Local energies of the spin-1 XY chain with single-ion anisotropy

Each site n ∈ ℤ has a spin Sₙ of length 1 (ħ = 1), and

H = Σₙ [−SˣₙSˣₙ₊₁ − 0.75 SʸₙSʸₙ₊₁ − 0.5 (Sᶻₙ)²].

Bound the ground-state energy per site, e, by Barta's inequality with Jastrow functions.

Bounds are rounded outwards (lower ones down, upper ones and ⟨H⟩ up). Gaps come from the printed bounds.

No off-diagonal element in the z basis is positive. The ground state is then nonnegative, so for any ψ > 0, e is an average of the local energy Hψ/ψ per site over configurations, and at least its minimum. For spins of length s and z component m, put ψ = φ Π √binomial(2s, s + m). A step from m to m ± 1 then contributes s ∓ m in place of a square root. In patterns, +, 0 and − are m = 1, 0 and −1.

For φ = 1 the local energy is −0.75 on the repeated pattern +, −1 on 0, −1.25 on +0, −2.25 on +−, −1.75 on ++− and −19/12 on +0−, and a search of all patterns finds nothing lower than −2.25.

For φ = Πₙ u^((Sᶻₙ)²), lowering Sᶻₙ and lowering Sᶻₙ₊₁ multiplies φ by u^(−2Sᶻₙ − 2Sᶻₙ₊₁ + 2); lowering Sᶻₙ and raising Sᶻₙ₊₁, by u^(−2Sᶻₙ + 2Sᶻₙ₊₁ + 2) (with the values before the move).

pattern | local energy | at u = 5/4
+ | −0.5 − 0.25u⁻² | −0.6600
0 | −u² | −1.5625
+0 | −1.25 | −1.2500
+− | −0.5 − 1.75u⁻² | −1.6200
+0+− | −0.875 − 0.875u⁻² | −1.4350

Each piece of the local energy depends on at most two consecutive spins, so a configuration is a path through overlapping words, and the lowest is a cycle. The table shows a few, including the lowest from a search of them all, the pattern +−, so e ≥ −1.62. In units of 1/400, the pieces that depend on a word's last spin and on none later add up to −264 on ++, −400 on +0, −648 on +−, −600 on 0+, −625 on 00, −600 on 0−, −648 on −+, −400 on −0, −264 on −−. Each is at least −648.

For φ = Πₙ u^((Sᶻₙ)²) v^(SᶻₙSᶻₙ₊₁), lowering Sᶻₙ and lowering Sᶻₙ₊₁ multiplies φ by u^(−2Sᶻₙ − 2Sᶻₙ₊₁ + 2) v^(−Sᶻₙ₋₁ − Sᶻₙ − Sᶻₙ₊₁ − Sᶻₙ₊₂ + 1); lowering Sᶻₙ and raising Sᶻₙ₊₁, by u^(−2Sᶻₙ + 2Sᶻₙ₊₁ + 2) v^(−Sᶻₙ₋₁ + Sᶻₙ − Sᶻₙ₊₁ + Sᶻₙ₊₂ − 1).

pattern | local energy | at u = 10/9, v = 6/7
+ | −0.5 − 0.25u⁻²v⁻³ | −0.8216
0 | −0.875u²v⁻¹ − 0.125u²v | −1.3926
+0 | −0.25 − 0.125v⁻¹ − 0.875v | −1.1458
+− | −0.5 − 1.75u⁻²v³ | −1.3927
++−− | −0.5 − 0.875u⁻²v⁻¹ − 0.125u⁻²v | −1.4137

With words of four spins, the search finds no cycle below the pattern ++−−, so e ≥ −1.4137.

A matrix-product state of bond dimension 32 gives e ≤ −1.315. Each row below optimizes one factor for every product of z components of its type and of even degree. The factors printed above were simplified, so a row of the same type can do better. A gap is the distance to −1.315 as a fraction of that bound's depth below the infinite-temperature energy of −1/3.

products | factors | e ≥ | gap | some lowest patterns | ⟨H⟩ in ψ | time
one site | 1 | −1.597 | 29% | 0, +− | −1.254 | 0.01 s
pairs, distance ≤ 1 | 2 | −1.400 | 8.7% | 0, +−, ++−− | −1.302 | 0.01 s
pairs, distance ≤ 2 | 3 | −1.388 | 7.4% | 0, +−, ++−− | −1.3109 | 0.02 s
pairs, distance ≤ 3 | 4 | −1.370 | 5.6% | 0, +−, ++0−−0 | −1.3128 | 0.06 s
pairs, distance ≤ 4 | 5 | −1.366 | 5.2% | +, 0, +− | not computed | 0.6 s
degree ≤ 4, distance ≤ 2 | 8 | −1.356 | 4.2% | 0, +−, ++−− | −1.3117 | 0.04 s
degree ≤ 4, distance ≤ 3 | 17 | −1.337 | 2.2% | +−, +00−0, +0−+− | −1.31456 | 0.2 s

So local energies and that state give −1.337 ≤ e ≤ −1.315. The lower bound comes from the optimized factors of the row “degree ≤ 4, distance ≤ 3”, by a separate certificate that is not printed. For comparison, locally translation-invariant density matrices on four spins give e ≥ −1.330 (0.08 s), a gap of 0.015, which is 1.5 times narrower than the 0.022 of local energies. Altogether, with those density matrices, −1.330 ≤ e ≤ −1.315.